Confining the equilibrium size of ¹Σ⁺ in two electrons on charges 1/2, 1/3, 1/2 and 1/3 (line)

Two electrons move in the continuum around fixed point charges: X(1), X(2), X(3) and X(4) lie on a line in that order, with spacing R. In atomic units Ĥ = h₁ + h₂ + 1/r₁₂ + C/R, with h = −∇²/2 − (1/2)/r_X(1) − (1/3)/r_X(2) − (1/2)/r_X(3) − (1/3)/r_X(4). Here C/R is the centres' exact repulsion, so C is 3·(1/6)/1 + (1/9)/2 + (1/4)/2 + (1/6)/3 ≈ 0.736. The point group is C∞v, of whose rotations about the z axis only multiples of 45° are used to sort the states. E(R) is the lowest level in ¹Σ⁺ (totally symmetric). Where is its minimum, with the shape held fixed?

Bounds are rounded outwards (lower ones down, upper ones up), C is rounded down in the bound for small R, and each chord's constant term comes from its rounded slope. Gaps and percentages come from the printed numbers, and the gaps are rounded up.

At each size, h is replaced by certified lower bounds on its levels, and 1/r₁₂ by the smaller (Q r₁₂ Q)⁻¹ on a set Q of orbital pairs. That is Bazley's lower bound on E, and it also gives a ρ below the next level. A normalized ψ of K correlated Gaussians gives the upper bound λ, with residual r = (Ĥ − λ)ψ. For a shift c that makes Ĥ + c positive, (Ĥ − E)(Ĥ − ρ)/(Ĥ + c) ≥ 0. This weighted form of Temple's inequality puts E within the gap μ(ρ + c)/(ρ − λ) of λ, for a certified μ ≥ ⟨r|(Ĥ + c)⁻¹|r⟩, rounded up far enough to cover the rounding of λ. An uncertified scan with a small basis locates the well and guides the choice of sizes. At R = 1.66, where ρ = −0.249 and c = 1.467:

K | λ | weighted gap
8 | −0.4055 | 0.0131·1.218/0.1565 ≤ 0.1020
16 | −0.4101 | 0.00386·1.218/0.1611 ≤ 0.0292
32 | −0.41144 | 0.000828·1.218/0.16244 ≤ 0.00621
64 | −0.41172 | 0.000136·1.218/0.16272 ≤ 0.00102
128 | −0.411769 | 1.39×10⁻⁵·1.218/0.162769 ≤ 0.000105
256 | −0.4117737 | 1.38×10⁻⁶·1.218/0.1627737 ≤ 0.0000104

The well's lowest upper bound is U = −0.4117737, at R = 1.66. Other sizes, each with its own c, can do with fewer Gaussians where they lie well above that:

R | Bazley | ρ | K | λ | weighted gap | best lower bound L | seconds
0.5 | 0.0359 | 0.362 | 8 | 0.0579 | 0.0107·2.61/0.3041 ≤ 0.0919 | 0.0359 | 27
1.15 | −0.3949 | −0.172 | 64 | −0.385576 | 9.61×10⁻⁵·1.498/0.213576 ≤ 0.000675 | −0.386251 | 28
1.5 | −0.4173 | −0.233 | 128 | −0.4100896 | 1.21×10⁻⁵·1.287/0.1770896 ≤ 0.0000880 | −0.4101776 | 33
1.61 | −0.4187 | −0.244 | 256 | −0.41162514 | 1.36×10⁻⁶·1.229/0.16762514 ≤ 0.00000998 | −0.41163512 | 61
1.642 | −0.4189 | −0.247 | 256 | −0.41175419 | 1.36×10⁻⁶·1.215/0.16475419 ≤ 0.00001003 | −0.41176422 | 60
1.66 | −0.4184 | −0.249 | 256 | −0.4117737 | 1.38×10⁻⁶·1.218/0.1627737 ≤ 0.0000104 | −0.4117841 | 63
1.68 | −0.4185 | −0.250 | 256 | −0.41175384 | 1.35×10⁻⁶·1.202/0.16175384 ≤ 0.00001004 | −0.41176388 | 62
1.72 | −0.4180 | −0.254 | 256 | −0.4115924 | 1.42×10⁻⁶·1.189/0.1575924 ≤ 0.0000108 | −0.4116032 | 62
1.87 | −0.4155 | −0.262 | 128 | −0.409811 | 1.43×10⁻⁵·1.135/0.147811 ≤ 0.000110 | −0.409921 | 29
2.4 | −0.3995 | −0.278 | 64 | −0.39599 | 0.000162·0.836/0.11799 ≤ 0.00115 | −0.39714 | 22
4.5 | −0.3415 | −0.268 | 8 | −0.3359 | 0.00844·0.669/0.0679 ≤ 0.0832 | −0.3415 | 20
9.5 | −0.2912 | −0.230 | 8 | −0.2889 | 0.00200·0.693/0.0589 ≤ 0.0236 | −0.2912 | 37
20 | −0.2754 | −0.213 | 8 | −0.2679 | 0.00165·0.751/0.0549 ≤ 0.0226 | −0.2754 | 28

Scaling lengths by R turns R²Ĥ into a kinetic energy plus R times a fixed potential, so R²E is concave and lies above its chords. Between sizes a and b, R²(E − U) is therefore at least its own chord less |U|(R − a)(b − R). Give each size with L > U the reach w = R√((L − U)/|U|), rounded down. By Cauchy–Schwarz, E stays above U between two sizes whose reaches add up to more than the step between them:

R | L − U | w | w + next w, against the step
0.5 | 0.4476737 | 0.521 | 0.807 > 0.65
1.15 | 0.0255227 | 0.286 | 0.3793 > 0.35
1.5 | 0.0015961 | 0.0933 | 0.1228 > 0.11
1.61 | 0.00013858 | 0.0295 | 0.03737 > 0.032
1.642 | 0.00000948 | 0.00787 | —
1.66 | −0.0000104 | no reach | —
1.68 | 0.00000982 | 0.0082 | 0.0431 > 0.04
1.72 | 0.0001705 | 0.0349 | 0.1599 > 0.15
1.87 | 0.0018527 | 0.125 | 0.577 > 0.53
2.4 | 0.0146337 | 0.452 | 2.302 > 2.1
4.5 | 0.0702737 | 1.85 | 6.99 > 5
9.5 | 0.1205737 | 5.14 | 16.64 > 10.5
20 | 0.1363737 | 11.5 | —

For small R, uniting the centres and dropping the electrons' repulsion (1s², charge 5/3) gives E ≥ −25/9 + 0.7361/R, which is at least −0.33 up to R = 0.3. Its reach there is 0.133, and 0.654 > 0.2 joins it to R = 0.5. For large R, the lowest level of h is above −0.1711 at R = 20 and never falls on stretching (Lieb and Simon), so from there on E ≥ −0.3422 > U. Over all R, then, E is lowest between R = 1.642 and 1.68 (±1.1%). The chords there, rounded down to R²E ≥ 1.1273513 − 1.3626889R and 1.1436468 − 1.3725055R, keep E above −0.411789 and −0.411791, so that minimum is in [−0.411791, −0.4117737]. The minimum is between 0.1617737 and 0.161791 below separated centres with one 1s electron on a charge 1/2 and one 1s electron on another charge 1/2 (−1/8 − 1/8 = −0.25), a depth known to ±0.0053%. Other ways of breaking up, or of changing shape, may lie lower. Bazley's bounds alone first exceed U at R = 1.15 and 2.4, going outwards.